Weighted cluster bounds for the spinless t–V model on the frustrated diamond chain at n = 2/3

Spinless fermions move on an infinite one-dimensional lattice with sites A, B and C in each cell. Each cell's bonds, with the far end's cell offset in brackets, are of two types:
  α (sides): A–B, A–C, B–A(1), C–A(1)
  β (short diagonals): B–C
Coordination numbers are 4 for A, and 3 for B and C.

  H = Σ_bonds [−t T_ij + V n_i n_j],

with T_ij = c†_i c_j + h.c. and n_i = c†_i c_i. Here t = 1 and V = 1. There are n = 2/3 fermions per site, or 2 per cell, and e is the ground-state energy per site. How well do clusters of 2 to 14 sites bound e from below?

Bounds are rounded outwards (lower ones down, upper ones up), and levels are rounded down unless marked “about”. Unless stated otherwise, gaps and percentages come from the printed numbers.

Single bonds. Sharing each site's terms equally among its bonds writes H − μ Σ n_i, with μ = 7, as a sum of two-site operators h.
  α, 4 per cell (1 = A, 2 = B): h = −T_12 + n_1 n_2 − 1.75 n_1 − (7/3) n_2. With N = 0 to 2 fermions the lowest levels are 0, −37/12 and −37/12.
  β, 1 per cell (1 = B, 2 = C): h = −T_12 + n_1 n_2 − (7/3)(n_1 + n_2). The levels are 0, −10/3 and −11/3.
A cell has ⟨Σ n_i⟩ = 2, so e ≥ [4 × (−3.0834) − 3.6667 + 7 × 2]/3 ≥ −0.6668.

Upper bounds come from trial states. Uncorrelated sites, filled at random, have energy 20/27. A Hartree–Fock state with about equal densities on equivalent sites gives e ≤ 0.017731. A matrix-product state of bond dimension 16 gives e ≤ 0.016989. A gap is the distance from a lower bound to 0.016989, relative to the energy 20/27 − 0.016989 ≈ 0.723752 gained over the uncorrelated sites.

Anderson's clusters. Averaging a ground state over the lattice's symmetries keeps its energy and gives equivalent terms equal means. The equivalent sites are B ~ C. So if a cluster operator h has the same total coefficient, for each type of term, as one cell of H − μ Σ n_i, then 3e − 2μ = ⟨h⟩, which is at least the lowest level λ of h over all sectors of particle number. Each bound has its own best μ, and a cluster's means refer to a mixture of the lowest states of h with the right density. The table gives the lower bound on e when each total is shared equally, and when the shares are optimized. Sites are named by position, so B1 is site B of cell 1.
row | sites | shape | bonds | largest sector | equal weights | optimized | gap | seconds
(a) | A0 B0 C0 | triangle | 2α 1β | 3 | −0.333334 | −0.333334 | 48% | <0.1
(b) | A0 B0 C0 A1 | two triangles | 4α 1β | 6 | −0.017825 | −0.017825 | 4.8% | <0.1
(c) | B0 C0 A1 B1 C1 | two triangles | 4α 2β | 10 | −0.106569 | −0.106569 | 17% | <0.1
(d) | A0 B0 C0 A1 B1 | two triangles, one dangling site | 5α 1β | 10 | −0.146432 | −0.017825 | 4.8% | <0.1
(e) | A0 B0 C0 A1 B1 C1 | three triangles | 6α 2β | 20 | −0.085454 | −0.017825 | 4.8% | <0.1
(f) | A0 B0 C0 A1 B1 C1 A2 | four triangles | 8α 2β | 35 | −0.009402 | 0.009965 | 0.97% | 0.1
(g) | B0 C0 A1 B1 C1 A2 B2 C2 | four triangles | 8α 3β | 70 | −0.062027 | 0.005689 | 1.6% | 0.2
(h) | A0 B0 C0 A1 B1 C1 A2 B2 | four triangles, one dangling site | 9α 2β | 70 | −0.068912 | 0.009965 | 0.97% | 0.3
(i) | A0 B0 C0 A1 B1 C1 A2 B2 C2 | five triangles | 10α 3β | 126 | −0.068596 | 0.010006 | 0.96% | 0.8
(j) | A0 B0 C0 A1 B1 C1 A2 B2 C2 A3 | six triangles | 12α 3β | 252 | −0.004213 | 0.014982 | 0.28% | 0.4
(k) | A0 B0 C0 A1 B1 C1 A2 B2 C2 A3 B3 C3 | seven triangles | 14α 4β | 924 | −0.051787 | 0.015014 | 0.27% | 3
(l) | B0 C0 A1 B1 C1 A2 B2 C2 A3 B3 C3 A4 B4 C4 | eight triangles | 16α 5β | 3432 | −0.023710 | 0.016011 | 0.14% | 4
(m) | A0 B0 C0 A1 B1 C1 A2 B2 C2 A3 B3 C3 A4 B4 | eight triangles, one dangling site | 17α 4β | 3432 | −0.035846 | 0.016218 | 0.11% | 11
With equal weights (c), (d), (e), (g), (h), (i), (k), (l) and (m) each lose to some smaller cluster. Optimized, (f) with 7 sites beats every equal-weight row.

Number the sites as listed, from 1. Row (d) has bonds α 12 13 24 34 45, β 23. Its optimized weights, at μ = 3.49, round to
  h = −1.96(T_12 + T_13)/2 − 2.04(T_24 + T_34)/2 − T_23 + 2.19(n_1 n_2 + n_1 n_3)/2 + 1.81(n_2 n_4 + n_3 n_4)/2 + n_2 n_3 − 1.91 n_1 − 1.58 n_4 − 6.98(n_2 + n_3)/2.
With 0, 1, 2, … fermions the lowest levels are about 0.00, −5.54, −7.033, −7.035, −7.035, −5.47. The proved minimum gives e ≥ [−7.034532 + 3.49 × 2]/3 ≥ −0.018178. A separate certificate, not shown, has less rounded coefficients, and its own minimum over all particle numbers gives −0.017825.

Row (e) has bonds α 12 13 24 34 45 46, β 23 56. Its optimized weights, at μ = 2.92, round to
  h = −1.24(T_12 + T_13)/2 − 2.08(T_24 + T_34)/2 − 0.68(T_45 + T_46)/2 − 0.87 T_23 − 0.13 T_56 + 0.94(n_1 n_2 + n_1 n_3)/2 + 1.59(n_2 n_4 + n_3 n_4)/2 + 1.47(n_4 n_5 + n_4 n_6)/2 + 0.1 n_2 n_3 + 0.9 n_5 n_6 − 1.14 n_1 − 1.78 n_4 − 3.3(n_2 + n_3)/2 − 2.54(n_5 + n_6)/2.
The levels are about 0.00, −3.88, −5.28, −5.889, −5.893, −5.893, −3.76. The proved minimum gives e ≥ [−5.893492 + 2.92 × 2]/3 ≥ −0.017831. A separate certificate with less rounded coefficients gives −0.017825.

Row (f) has bonds α 12 13 24 34 45 46 57 67, β 23 56. In its certificate, at μ = 2.75, h is the sum over rows of the coefficient times the average of the operators.
operators | equal share | mean at equal shares (uncertified) | optimized coefficient, rounded
T_ij on α bonds, total −4:
  T_12, T_13, T_57, T_67 | 1/2 | 0.48 | −1.37
  T_24, T_34, T_45, T_46 | 1/2 | 0.32 | −2.63
n_i n_j on α bonds, total 4:
  n_1 n_2, n_1 n_3, n_5 n_7, n_6 n_7 | 1/2 | 0.18 | 1.3
  n_2 n_4, n_3 n_4, n_4 n_5, n_4 n_6 | 1/2 | 0.11 | 2.7
n_i on A, total −2.75:
  n_1, n_7 | 2/3 | 0.27 | −1.33
  n_4 | 1/3 | 0.15 | −1.42
The terms that leave no choice add −(T_23 + T_56)/2 + (n_2 n_3 + n_5 n_6)/2 − 5.5(n_2 + n_3 + n_5 + n_6)/4.
The levels are about 0.00, −3.04, −4.89, −5.31, −5.471, −5.468, −5.28, −3.25. The proved minimum gives e ≥ [−5.470554 + 2.75 × 2]/3 ≥ 0.009815. A separate certificate with less rounded coefficients gives 0.009965. Equal weights let ⟨T_12⟩ exceed ⟨T_24⟩ by 0.16, and the optimum brings both to about 0.39.

Reweighting (f) gains 0.019367, or 73% of its gap at equal weights. By the unrounded bounds of separate runs, reweighting only T_ij gives 98% of that gain, only n_i gives 43% and only n_i n_j gives 25%. Reweighting all but T_ij gives 91%, all but n_i gives 99% and all but n_i n_j gives 99%.

The gap 0.007024 of (f) splits among the terms of H by the difference of their uncertified means:
term | coefficient per site | mean in the bound | in the best trial state | part of the gap
T_ij on α bonds | −4/3 | 0.38509 | 0.36920 | 0.0212
T_ij on β bonds | −1/3 | −0.20098 | −0.18427 | −0.0056
n_i n_j on α bonds | 4/3 | 0.14317 | 0.13194 | −0.0150
n_i n_j on β bonds | 1/3 | 0.79660 | 0.81573 | 0.0064

Result: 0.016218 ≤ e ≤ 0.016989, a gap of 0.11%. The lower bound comes from row (m), by a separate certificate that is not shown.